A Delsarte–Yudin test of a Reed–Solomon code of length 8 and dimension 3 over GF(8) as a ground state of 1/r⁴ on S⁵⁵

N = 512 classical particles lie on the unit sphere in ℝ⁵⁶, and r is the chord between two. The energy E sums 1/r⁴ over all 130816 pairs, and E₀ is its minimum. The candidate is the values of all polynomials of degree below 3 over GF(8) at 8 fixed points, with each symbol replaced by a vertex of a regular simplex in ℝ⁷ centred at 0 and the whole vector normalized.

Bounds are rounded outwards (lower ones down, upper ones up). Unlike other decimals, differences from a bound (also as percentages) use its printed value.

Words that differ in w places have the inner product 1 − (1/7)w. Any 3 symbols determine a word, so inclusion–exclusion counts its partners as 196 at w = 6, 112 at w = 7, 203 at w = 8.

With t = x·y = 1 − r²/2, a pair has f(t) = 1/(2 − 2t)². The zonal polynomials of S⁵⁵ are P₁ = t, P₂ = (56t² − 1)/55, P₃ = (58t³ − 3t)/55, P₄ = (1160t⁴ − 116t² + 1)/1045, P₅ = (248t⁵ − 40t³ + t)/209, … Decimals are calculated from unrounded values, and then rounded.
t | partners n | f | P₂ | P₃ | P₄ | P₅
−1/7 | 203 | 49/256 | 1/385 | 89/18865 | −193/228095 | −689/3512663
0 | 112 | 1/4 | −1/55 | 0 | 1/1045 | 0
1/7 | 196 | 49/144 | 1/385 | −89/18865 | −193/228095 | 689/3512663
So E/N = ½ Σ n f = 307699/4608. The candidate's structure factors S_k = 1 + Σ n P_k are S₁ = 0, S₂ = 0, S₃ = 2784/2695, S₄ = 55168/71687, S₅ = 501120/501809, so it's a 2-design. Any configuration's S_k are sums of squares, and for h = Σ c_k P_k,
2E/N = 512c₀ − h(1) + Σ n (f − h) + Σ_(k≥1) c_k S_k.
A bound needs h ≤ f and c₁, c₂, … ≥ 0.

Interpolating f at its own −1/7, −1/7, 0, 0, 1/7, 1/7 gives Newton coefficients 49/256, 343/1024, 539/1024, 735/1024, 20237/18432, 175273/110592, and h = 0.264602 + 0.55851 P₁ + (56749/65536) P₂ + 1.18985 P₃ + 1.19304 P₄ + 1.33563 P₅. It proves E₀/N ≥ 65.034, and misses the candidate by (c₃S₃ + c₄S₄ + c₅S₅)/2 ≈ 1.74.

In an ideal 3-design, the 511 partners would have Σt = −1, Σt² = 57/7, Σt³ = −1. Gauss quadrature puts them at the roots of 637t² + 77t − 10, that is at −0.1995, 0.0787, with weights 148.09, 362.91. Let h touch f nearby. The divided differences of f at −1/5, −1/5, 1/10, 1/10 are
order 0: 25/144, 25/144, 25/81, 25/81
order 1: 125/432, 875/1944, 500/729
order 2: 3125/5832, 6875/8748
order 3: 21875/26244
Newton's products expand as
t + 1/5 = 1/5 + P₁
(t + 1/5)² = 81/1400 + (2/5) P₁ + (55/56) P₂
(t + 1/5)²(t − 1/10) = 19/14000 + (3/58) P₁ + (33/112) P₂ + (55/58) P₃
So h = 0.263615 + 0.5468 P₁ + (378125/489888) P₂ + 0.790411 P₃. The slack f − h = (625/26244)(t + 1/5)²(t − 1/10)²(44 − 35t)/(1 − t)² is nonnegative on [−1, 1). Hence E₀/N ≥ (512c₀ − h(1))/2 ≈ (512 × 0.263615 − 1025/432)/2, and
66.299 ≤ E₀/N ≤ 66.775.

These bounds differ by 0.476, which is 56% of the 0.857 saved over random positions. Of the slack, 3.7% comes from t = −1/7, 4.9% from t = 0, 5.6% from t = 1/7 and 85.8% from S₃.

Lower degrees give 63.6 (degree 1, contacts at −0.002) and 64.9 (degree 2, contacts at −1, 0.014).